A local energy with a node for a three-term power-law potential in three dimensions

(a) A particle in three dimensions has H = −∇² + V with V = 9r⁴ + r² + 6/r² (ħ²/2m = 1). E₀ < E₁ < … are its levels with angular momentum ℓ = 2. Bound the excited level E₁.
(b) As in (a), with V = 9r⁴ + r² + 8/r² and ℓ = 3.

Bounds are rounded outwards (lower ones down, upper ones up). Gaps and percentages come from the rounded numbers as printed.

(a) Writing ψ = r²Yf(r), with Y a spherical harmonic, makes f a radial function in 7 dimensions, with ∇²f = f″ + 6f′/r and weight r⁶.

Let ξ = P exp(−∫W dr) have one node. States that vanish at ξ's node form a subspace of codimension one, on which Barta's argument works on each side, so E₁ ≥ inf U with U = Hξ/ξ = V + div W − W² + (2WP′ − ∇²P)/P and div W = W′ + 6W/r. W is chosen to cancel the pole, and primes mean d/dr.

Take P = r² − 1 and W = 7r/2. Then
  2WP′ − ∇²P = 14r² − 14 = 14(r² − 1)
  V + div W − W² = 9r⁴ − 45r²/4 + 49/2 + 6/r²
  U = 9r⁴ − 45r²/4 + 77/2 + 6/r²
  r²(U − 83/2) = 9r⁶ − 45r⁴/4 − 3r² + 6 = (r² − 1)²(9r² + 6) + 3r⁴/4 ≥ 0
so E₁ ≥ 83/2 = 41.5.

Take P = r² − 1 and W = 9r/2 − 1/r. Then
  2WP′ − ∇²P = 18r² − 18 = 18(r² − 1)
  V + div W − W² = 9r⁴ − 77r²/4 + 81/2
  U = 9r⁴ − 77r²/4 + 117/2
  U − 289/6 = 9r⁴ − 77r²/4 + 31/3 = 9(r² − 77/72)² + 23/576 ≥ 0
so E₁ ≥ 289/6 > 48.16.

Upper bound. The eigenvalues of H on any two-dimensional subspace, its Ritz values, lie above E₀ and E₁ in turn. Take φ = r² e^(−3r²) and the orthogonal χ = (r² − 11/12)φ. Matrix elements are taken as (g, Hh) = ∫(g′h′ + Vgh). Averaging over the normalized φ², ⟨rⁿ⁺²⟩/⟨rⁿ⟩ = (n + 11)/12, so ⟨1/r²⟩ = 4/3, ⟨r²⟩ = 11/12, ⟨r⁴⟩ = 143/144, ⟨r⁶⟩ = 715/576 and ⟨r⁸⟩ = 12155/6912. Then
  (φ, Hφ) = ⟨9r⁴ + 37r² − 24 + 10/r²⟩ = 143/16 + 407/12 − 24 + 40/3 = 515/16
  (φ, Hχ) = ⟨9r⁶ + 115r⁴/4 − 839r²/12 + 36 − 55/(6r²)⟩ = 715/64 + 16445/576 − 9229/144 + 36 − 110/9 = −85/144
  (χ, Hχ) = ⟨9r⁸ + 41r⁶/2 − 5197r⁴/48 + 17149r²/144 − 275/6 + 605/(72r²)⟩ = 12155/768 + 29315/1152 − 743171/6912 + 188639/1728 − 275/6 + 605/54 = 28655/3456
  ‖χ‖² = ⟨r⁴ − 11r²/6 + 121/144⟩ = 143/144 − 121/72 + 121/144 = 11/72
The Ritz values solve (E − 515/16)(E − 2605/48) = 7225/3168, so E₀ ≤ 2075/48 − √((265/24)² + 7225/3168) < 32.09 and E₁ ≤ 2075/48 + √((265/24)² + 7225/3168) < 54.38.

So 48.16 ≤ E₁ ≤ 54.38, a gap of 28% of the spacing E₁ − E₀ (22.2). Numerically (uncertified) E₁ ≈ 54.171. On the same scale the lower bounds 41.50 and 48.16 miss it by 57% and 27%, and the upper by 0.94%.

(b) Writing ψ = r³Yf(r), with Y a spherical harmonic, makes f a radial function in 9 dimensions, with ∇²f = f″ + 8f′/r and weight r⁸.

States that vanish at ξ's node form a subspace of codimension one, on which Barta's argument works on each side, so E₁ ≥ inf U with U = Hξ/ξ = V + div W − W² + (2WP′ − ∇²P)/P and div W = W′ + 8W/r.

Take P = r² − 1 and W = 9r/2. Then
  2WP′ − ∇²P = 18r² − 18 = 18(r² − 1)
  V + div W − W² = 9r⁴ − 77r²/4 + 81/2 + 8/r²
  U = 9r⁴ − 77r²/4 + 117/2 + 8/r²
  r²(U − 109/2) = 9r⁶ − 77r⁴/4 + 4r² + 8 = (r² − 4/3)²(9r² + 9/2) + r⁴/4 ≥ 0
so E₁ ≥ 109/2 = 54.5.

Take P = r² − 1 and W = 11r/2 − 1/r. Then
  2WP′ − ∇²P = 22r² − 22 = 22(r² − 1)
  V + div W − W² = 9r⁴ − 117r²/4 + 121/2
  U = 9r⁴ − 117r²/4 + 165/2
  U − 469/8 = 9r⁴ − 117r²/4 + 191/8 = 9(r² − 13/8)² + 7/64 ≥ 0
so E₁ ≥ 469/8 > 58.6.

Upper bound. Take φ = r² e^(−3r²) and the orthogonal χ = (r² − 13/12)φ. Averaging over the normalized φ², ⟨rⁿ⁺²⟩/⟨rⁿ⟩ = (n + 13)/12, so ⟨1/r²⟩ = 12/11, ⟨r²⟩ = 13/12, ⟨r⁴⟩ = 65/48, ⟨r⁶⟩ = 1105/576 and ⟨r⁸⟩ = 20995/6912. Then
  (φ, Hφ) = ⟨9r⁴ + 37r² − 24 + 12/r²⟩ = 195/16 + 481/12 − 24 + 144/11 = 21839/528
  (φ, Hχ) = ⟨9r⁶ + 109r⁴/4 − 913r²/12 + 42 − 13/r²⟩ = 1105/64 + 7085/192 − 11869/144 + 42 − 156/11 = −695/1584
  (χ, Hχ) = ⟨9r⁸ + 35r⁶/2 − 5645r⁴/48 + 20941r²/144 − 377/6 + 169/(12r²)⟩ = 20995/768 + 38675/1152 − 366925/2304 + 272233/1728 − 377/6 + 169/11 = 445783/38016
  ‖χ‖² = ⟨r⁴ − 13r²/6 + 169/144⟩ = 65/48 − 169/72 + 169/144 = 13/72
The Ritz values solve (E − 21839/528)(E − 34291/528) = 483025/453024, so E₀ ≤ 9355/176 − √((283/24)² + 483025/453024) < 41.4 and E₁ ≤ 9355/176 + √((283/24)² + 483025/453024) < 65.0.

So 58.6 ≤ E₁ ≤ 65.0, a gap of 27% of the spacing E₁ − E₀ (23.5). Numerically (uncertified) E₁ ≈ 64.78. On the same scale the lower bounds 54.5 and 58.6 miss it by 44% and 26%, and the upper by 0.94%.